Rotating before bounding: the Majorana–Hubbard model on a graph of six sites and six bonds

The γᵢ are Hermitian, with γᵢγⱼ + γⱼγᵢ = 2δᵢⱼ, and act on 8 states, of both fermion parities. A string is a Hermitian product such as iγ₁γ₂, and squares to 1. Enclose the lowest eigenvalue E₀ of
  (a) H = 2iγ₁γ₂ − 2iγ₁γ₃ − 2iγ₂γ₄ + 2iγ₃γ₅ − 2iγ₄γ₅ − 2iγ₄γ₆ + 3γ₁γ₃γ₄γ₅
  (b) H = iγ₁γ₂ + iγ₁γ₃ + 2iγ₂γ₄ + iγ₃γ₅ + 2iγ₄γ₅ + 2iγ₄γ₆ + γ₁γ₂γ₃γ₅ + 2γ₁γ₂γ₄γ₅
  (c) H = −iγ₁γ₂ + 3iγ₁γ₃ − 2iγ₂γ₄ − iγ₃γ₅ − 2iγ₄γ₅ − iγ₄γ₆ − γ₁γ₂γ₄γ₆

Bounds, including intermediate ones, are rounded outwards (lower ones down, upper ones up). Percentages come from the rounded numbers as printed.

(a) A sum Σ aP of mutually anticommuting strings squares to Σ a², so it is at least −√(Σ a²). Splitting the terms into such groups,
  2iγ₁γ₂ − 2iγ₁γ₃ ≥ −√(4 + 4) = −2√2
  −2iγ₂γ₄ + 3γ₁γ₃γ₄γ₅ − 2iγ₄γ₆ ≥ −√(4 + 9 + 4) = −√17
  2iγ₃γ₅ − 2iγ₄γ₅ ≥ −√(4 + 4) = −2√2
and E₀ ≥ −4√2 − √17 ≥ −9.7800.

A unitary U = exp(iθG/2) keeps the spectrum but changes this bound, so G and θ can be chosen to improve it. A string P that anticommutes with G becomes U†PU = cP + i·sPG, where c = cos θ and s = sin θ. G = γ₁γ₃γ₅γ₆ with c = 0.6, s = 0.8 sends
  2iγ₁γ₂ → (6i/5)γ₁γ₂ + 1.6γ₂γ₃γ₅γ₆, −2iγ₄γ₅ → −(6i/5)γ₄γ₅ + 1.6γ₁γ₃γ₄γ₆, −2iγ₄γ₆ → −(6i/5)γ₄γ₆ − 1.6γ₁γ₃γ₄γ₅, 3γ₁γ₃γ₄γ₅ → 1.8γ₁γ₃γ₄γ₅ − (12i/5)γ₄γ₆
and gives H′ = (6i/5)γ₁γ₂ + 1.6γ₂γ₃γ₅γ₆ − 2iγ₁γ₃ − 2iγ₂γ₄ + 2iγ₃γ₅ − (6i/5)γ₄γ₅ + 1.6γ₁γ₃γ₄γ₆ − (18i/5)γ₄γ₆ + 0.2γ₁γ₃γ₄γ₅.

Grouping again,
  (6i/5)γ₁γ₂ + 0.2γ₁γ₃γ₄γ₅ + 1.6γ₁γ₃γ₄γ₆ ≥ −2.01
  −2iγ₁γ₃ + 2iγ₃γ₅ ≥ −2.829
  −2iγ₂γ₄ − (6i/5)γ₄γ₅ − (18i/5)γ₄γ₆ + 1.6γ₂γ₃γ₅γ₆ ≥ −4.579
so E₀ ≥ −9.418.

For an upper bound, use the original H and start from the uniform mixture with iγ₁γ₃ = iγ₄γ₅ = 1. Apply U in turn for
  G = iγ₃γ₄, c₁ = 15/17, s₁ = 8/17
  G = γ₁γ₂γ₃γ₅, c₂ = 12/13, s₂ = 5/13
  G = γ₁γ₃γ₅γ₆, c₃ = 12/13, s₃ = −5/13
  G = γ₂γ₃γ₄γ₅, c₄ = 24/25, s₄ = −7/25
Only products of the fixed strings have nonzero means in the starting state, so ⟨iγ₁γ₂⟩ = c₂c₃s₄ = −1008/4225, ⟨iγ₁γ₃⟩ = c₁c₄ = 72/85, ⟨iγ₂γ₄⟩ = s₂ = 5/13, ⟨iγ₃γ₅⟩ = −s₁ = −8/17, ⟨iγ₄γ₅⟩ = c₁c₂c₃ = 2160/2873, ⟨iγ₄γ₆⟩ = −c₂s₃c₄ = 288/845, ⟨γ₁γ₃γ₄γ₅⟩ = −c₂c₃c₄ = −3456/4225. This gives ⟨H⟩ = 2·(−1008/4225) − 2·(72/85) − 2·(5/13) + 2·(−8/17) − 2·(2160/2873) − 2·(288/845) + 3·(−3456/4225) ≤ −8.5209.

Hence −9.418 ≤ E₀ ≤ −8.5209, a gap of 11% of the trial energy's depth below the spectrum's mean (at 0). Numerically (uncertified) E₀ ≈ −9.0503, so the upper bound has 59% of the slack.

(b) Grouping the terms,
  iγ₁γ₃ + iγ₃γ₅ + 2γ₁γ₂γ₄γ₅ ≥ −√(1 + 1 + 4) = −√6
  2iγ₂γ₄ + 2iγ₄γ₅ + 2iγ₄γ₆ ≥ −√(4 + 4 + 4) = −2√3
  iγ₁γ₂ + γ₁γ₂γ₃γ₅ ≥ −2 (term by term)
and E₀ ≥ −2 − 2√3 − √6 ≥ −7.9136.

G = γ₁γ₃γ₄γ₅ with c = 0.96, s = −0.28 sends
  iγ₁γ₂ → (24i/25)γ₁γ₂ − 0.28γ₂γ₃γ₄γ₅, 2iγ₂γ₄ → (48i/25)γ₂γ₄ − 0.56γ₁γ₂γ₃γ₅, 2iγ₄γ₆ → (48i/25)γ₄γ₆ + 0.56γ₁γ₃γ₅γ₆, γ₁γ₂γ₃γ₅ → 0.96γ₁γ₂γ₃γ₅ + (7i/25)γ₂γ₄, 2γ₁γ₂γ₄γ₅ → 1.92γ₁γ₂γ₄γ₅ − (14i/25)γ₂γ₃
and gives H′ = (24i/25)γ₁γ₂ − 0.28γ₂γ₃γ₄γ₅ + iγ₁γ₃ + (11i/5)γ₂γ₄ + 0.4γ₁γ₂γ₃γ₅ + iγ₃γ₅ + 2iγ₄γ₅ + (48i/25)γ₄γ₆ + 0.56γ₁γ₃γ₅γ₆ + 1.92γ₁γ₂γ₄γ₅ − (14i/25)γ₂γ₃.

Grouping again,
  (24i/25)γ₁γ₂ + 0.56γ₁γ₃γ₅γ₆ ≥ −1.112
  iγ₁γ₃ − (14i/25)γ₂γ₃ + iγ₃γ₅ + 1.92γ₁γ₂γ₄γ₅ ≥ −2.45
  (11i/5)γ₂γ₄ + 2iγ₄γ₅ + (48i/25)γ₄γ₆ ≥ −3.54
  0.4γ₁γ₂γ₃γ₅ − 0.28γ₂γ₃γ₄γ₅ ≥ −0.489
so E₀ ≥ −7.591.

For an upper bound, use the original H and start from the state with iγ₁γ₂ = iγ₃γ₅ = iγ₄γ₆ = −1. Apply U in turn for
  G = iγ₅γ₆, c₁ = 21/29, s₁ = −20/29
  G = iγ₁γ₄, c₂ = 12/13, s₂ = −5/13
  G = iγ₂γ₃, c₃ = 24/25, s₃ = 7/25
Then ⟨iγ₁γ₂⟩ = −c₂c₃ = −288/325, ⟨iγ₁γ₃⟩ = −c₂s₃ = −84/325, ⟨iγ₂γ₄⟩ = s₂c₃ = −24/65, ⟨iγ₃γ₅⟩ = −c₁c₃ = −504/725, ⟨iγ₄γ₅⟩ = s₁c₂ = −240/377, ⟨iγ₄γ₆⟩ = ⟨γ₁γ₂γ₃γ₅⟩ = −c₁c₂ = −252/377, ⟨γ₁γ₂γ₄γ₅⟩ = s₁c₃ = −96/145. This gives ⟨H⟩ = −288/325 − 84/325 + 2·(−24/65) − 504/725 + 2·(−240/377) + 2·(−252/377) − 252/377 + 2·(−96/145) ≤ −7.1809.

Hence −7.591 ≤ E₀ ≤ −7.1809, a gap of 5.7% of the trial energy's depth below the spectrum's mean (at 0). Numerically E₀ ≈ −7.2580, so the lower bound has 81% of the slack.

(c) Grouping the terms,
  3iγ₁γ₃ − iγ₃γ₅ ≥ −√(9 + 1) = −√10
  −2iγ₂γ₄ − 2iγ₄γ₅ − iγ₄γ₆ ≥ −√(4 + 4 + 1) = −3
  −iγ₁γ₂ − γ₁γ₂γ₄γ₆ ≥ −2 (term by term)
and E₀ ≥ −5 − √10 ≥ −8.1623.

G = iγ₂γ₃ with c = 0.96, s = 0.28 sends
  −iγ₁γ₂ → −(24i/25)γ₁γ₂ + (7i/25)γ₁γ₃, 3iγ₁γ₃ → (72i/25)γ₁γ₃ + (21i/25)γ₁γ₂, −2iγ₂γ₄ → −(48i/25)γ₂γ₄ + (14i/25)γ₃γ₄, −iγ₃γ₅ → −(24i/25)γ₃γ₅ − (7i/25)γ₂γ₅, −γ₁γ₂γ₄γ₆ → −0.96γ₁γ₂γ₄γ₆ + 0.28γ₁γ₃γ₄γ₆
and gives H′ = −(3i/25)γ₁γ₂ + (79i/25)γ₁γ₃ − (48i/25)γ₂γ₄ + (14i/25)γ₃γ₄ − (24i/25)γ₃γ₅ − (7i/25)γ₂γ₅ − 2iγ₄γ₅ − iγ₄γ₆ − 0.96γ₁γ₂γ₄γ₆ + 0.28γ₁γ₃γ₄γ₆.
G = iγ₃γ₄ with c = 0.96, s = −0.28 sends
  (79i/25)γ₁γ₃ → (1896i/625)γ₁γ₃ + (553i/625)γ₁γ₄, −(48i/25)γ₂γ₄ → −(1152i/625)γ₂γ₄ + (336i/625)γ₂γ₃, −(24i/25)γ₃γ₅ → −(576i/625)γ₃γ₅ − (168i/625)γ₄γ₅, −2iγ₄γ₅ → −(48i/25)γ₄γ₅ + (14i/25)γ₃γ₅, −iγ₄γ₆ → −(24i/25)γ₄γ₆ + (7i/25)γ₃γ₆, −0.96γ₁γ₂γ₄γ₆ → −0.9216γ₁γ₂γ₄γ₆ + 0.2688γ₁γ₂γ₃γ₆
and gives H″ = −(3i/25)γ₁γ₂ + (1896i/625)γ₁γ₃ + (553i/625)γ₁γ₄ − (1152i/625)γ₂γ₄ + (336i/625)γ₂γ₃ + (14i/25)γ₃γ₄ − (226i/625)γ₃γ₅ − (1368i/625)γ₄γ₅ − (7i/25)γ₂γ₅ − (24i/25)γ₄γ₆ + (7i/25)γ₃γ₆ − 0.9216γ₁γ₂γ₄γ₆ + 0.2688γ₁γ₂γ₃γ₆ + 0.28γ₁γ₃γ₄γ₆.

Grouping again,
  −(3i/25)γ₁γ₂ − (7i/25)γ₂γ₅ ≥ −0.305
  (1896i/625)γ₁γ₃ + (336i/625)γ₂γ₃ + (14i/25)γ₃γ₄ + (7i/25)γ₃γ₆ − 0.9216γ₁γ₂γ₄γ₆ ≥ −3.277
  (553i/625)γ₁γ₄ − (1152i/625)γ₂γ₄ − (1368i/625)γ₄γ₅ − (24i/25)γ₄γ₆ ≥ −3.146
  −(226i/625)γ₃γ₅ + 0.2688γ₁γ₂γ₃γ₆ + 0.28γ₁γ₃γ₄γ₆ ≥ −0.531
so E₀ ≥ −7.259.

For an upper bound, use the original H and start from the state with iγ₂γ₄ = iγ₃γ₅ = 1, iγ₁γ₆ = −1. Apply U in turn for
  G = iγ₁γ₅, c₁ = 3/5, s₁ = −4/5
  G = iγ₂γ₅, c₂ = 15/17, s₂ = −8/17
Then ⟨iγ₁γ₂⟩ = ⟨iγ₄γ₆⟩ = 0, ⟨iγ₁γ₃⟩ = s₁ = −4/5, ⟨iγ₂γ₄⟩ = c₂ = 15/17, ⟨iγ₃γ₅⟩ = ⟨γ₁γ₂γ₄γ₆⟩ = c₁c₂ = 9/17, ⟨iγ₄γ₅⟩ = −s₂ = 8/17. This gives ⟨H⟩ = 3·(−4/5) − 2·(15/17) − 9/17 − 2·(8/17) − 9/17 = −524/85 ≤ −6.1647.

Hence −7.259 ≤ E₀ ≤ −6.1647, a gap of 18% of the trial energy's depth below the spectrum's mean (at 0). Numerically E₀ ≈ −6.4312, so the lower bound has 76% of the slack.